Moment bounds for two spin-1 ions joined by a ligand at 100°

The cluster has six orbitals and eight electrons, with model parameters in eV:
- ions A and B: orbitals d₁ and d₂ at ε = −8; U = 6, J = 1
- ligand L: orbitals x and y at ε = −8; U = 4, J = 0.8
Each atom has Σ εᵢnᵢ + U Σ nᵢ↑nᵢ↓, plus Kanamori's (U − 5J/2)nᵢnⱼ − 2J Sᵢ·Sⱼ + J(c†ᵢ↑c†ᵢ↓cⱼ↓cⱼ↑ + h.c.) for each pair of its orbitals. The hopping −t Σσ (c†ᵢσ cⱼσ + h.c.) has t = 1.15 for A(d₁)–L(x); t = −1.15 for B(d₁)–L(x); t = 0.96 for A(d₁)–L(y) and B(d₁)–L(y); t = −0.1 for A(d₁)–B(d₁).

E(S) is this finite model's lowest energy with total spin S, measured from −42 eV, the rounded minimum without hopping. Do high-degree operators on single atoms or bilinears between atoms give the better lower bound?

Bounds are rounded outwards (lower ones down, upper ones up). Gaps and percentages come from the printed numbers, and those marked ≤ are rounded up.

Writing n(s) for n electrons with spin s, the interacting atoms have these lowest energies at and near their fillings:
- A and B: 1(1/2) at −8; 2(0) at −11; 2(1) at −13; 3(1/2) at −11
- L: 2(0) at −12.8; 2(1) at −14.4; 3(1/2) at −16; 4(0) at −16

Without hopping, a lowest state has 2(1) on A, 4(0) on L and 2(1) on B, at −13 − 16 − 13. With it, numerical eigenvectors give E(0) ≤ −1.51148, E(1) ≤ −1.52136 and E(2) ≤ −1.54028. For certified lower bounds we minimize ⟨H⟩ over symmetric moments that make ⟨X†Y⟩ positive semidefinite for X and Y in one list for the whole cluster, in a state annihilated by Σnᵢ − 8, by the total Sᶻ − S and S⁺, and by operators that lead to an impossible sector. The list always has 1, c, c† and the bilinears within each atom.

One route adds the bilinears between atoms, which gives the D, Q and G conditions. The other makes each interacting atom's density matrix positive, and adds the spin-½ parts of its cubic operators c†cc and quintic ones c†c†ccc, with adjoints, in which just one orbital, a hopping one, appears an odd number of times. For example, with A's orbitals numbered in order, the commutator of c₁↑ with that atom's energy is −8c₁↑ + 6n₁↓c₁↑ + 3n₂↑c₁↑ + 4n₂↓c₁↑ − S⁻₂c₁↓ + c†₁↓c₂↓c₂↑. Spin dressing adds Sᶻc↑ + S⁻c↓, with an ion's spin and another atom's hopping electron.

constraints | moments for each S | seconds | E(0) ≥ | E(1) ≥ | E(2) ≥ | gap/|E(1)|
atomic density matrices | 87, 173, 173 | 1.0 | −2.288 | −2.288 | −1.5998 | 50%
those + cubic | 207, 413, 413 | 5.2 | −1.800 | −1.740 | −1.54030 | 14%
those + cubic + quintic | 487, 973, 973 | 16 | −1.754 | −1.707 | −1.54030 | 12%
DQG | 153, 354, 354 | 1.6 | −1.5260 | −1.5225 | −1.54029 | 0.075%
DQG + atomic density matrices | 163, 371, 371 | 3.0 | −1.5251 | −1.52228 | −1.54029 | 0.060%
both routes | 523, 1091, 1091 | 27 | −1.5239 | −1.52202 | −1.54029 | 0.043%
both + spin dressing | 636, 1343, 1343 | 43 | −1.5146 | −1.52197 | −1.54029 | 0.040%

For the triplet, which hopping takes down to −1.52 eV, the atomic route leaves 163 times the gap that DQG does. The trial states put the triplet 18.92 meV above the quintet, and the table proves at least 18.31 meV. These are some uncertified optimal moments for S = 1, each rounded on its own, where a hop is Σσ (c†c + h.c.).

mean of | first row | with cubic | DQG | last row | trial state, symmetrized
electrons in A(d₁) | 1.000 | 1.139 | 1.191 | 1.190 | 1.191
electrons in A(d₂) | 1.500 | 1.120 | 1.001 | 1.001 | 1.000
electrons in L(x) | 1.296 | 1.691 | 1.777 | 1.777 | 1.777
electrons in L(y) | 1.704 | 1.791 | 1.841 | 1.841 | 1.841
electrons in B(d₁) | 1.000 | 1.139 | 1.191 | 1.190 | 1.191
electrons in B(d₂) | 1.500 | 1.120 | 1.001 | 1.001 | 1.000
spin squared on A | 1.375 | 1.672 | 1.760 | 1.761 | 1.762
spin squared on B | 1.375 | 1.672 | 1.760 | 1.761 | 1.762
hop A(d₁)–L(x) | 1.351 | 0.732 | 0.598 | 0.598 | 0.598
hop A(d₁)–L(y) | 0.646 | 0.592 | 0.503 | 0.503 | 0.503
hop A(d₁)–B(d₁) | 0.593 | 0.027 | 0.009 | 0.008 | 0.009
hop L(x)–B(d₁) | −1.351 | −0.732 | −0.598 | −0.598 | −0.598
spin product of A and B | −0.296 | −0.575 | −0.827 | −0.827 | −0.827

Scaling every hopping changes the comparison as follows, leaving out S = 2 (within 1 meV throughout).

S | factor | E(S) ≤ | with cubic | gap | DQG | gap
0 | 0.25 | −0.13398 | −0.1389 | 3.7% | −0.13425 | 0.20%
0 | 0.5 | −0.4818 | −0.5335 | 11% | −0.4846 | 0.58%
0 | 2 | −4.4304 | −5.197 | 17% | −4.5052 | 1.7%
0 | 4 | −15.2775 | −15.382 | 0.68% | −15.2952 | 0.12%
1 | 0.25 | −0.13421 | −0.1380 | 2.8% | −0.13423 | ≤0.02%
1 | 0.5 | −0.48382 | −0.5199 | 7.5% | −0.48397 | 0.031%
1 | 2 | −4.3958 | −4.984 | 13% | −4.4283 | 0.74%
1 | 4 | −12.7024 | −13.057 | 2.8% | −12.7162 | 0.11%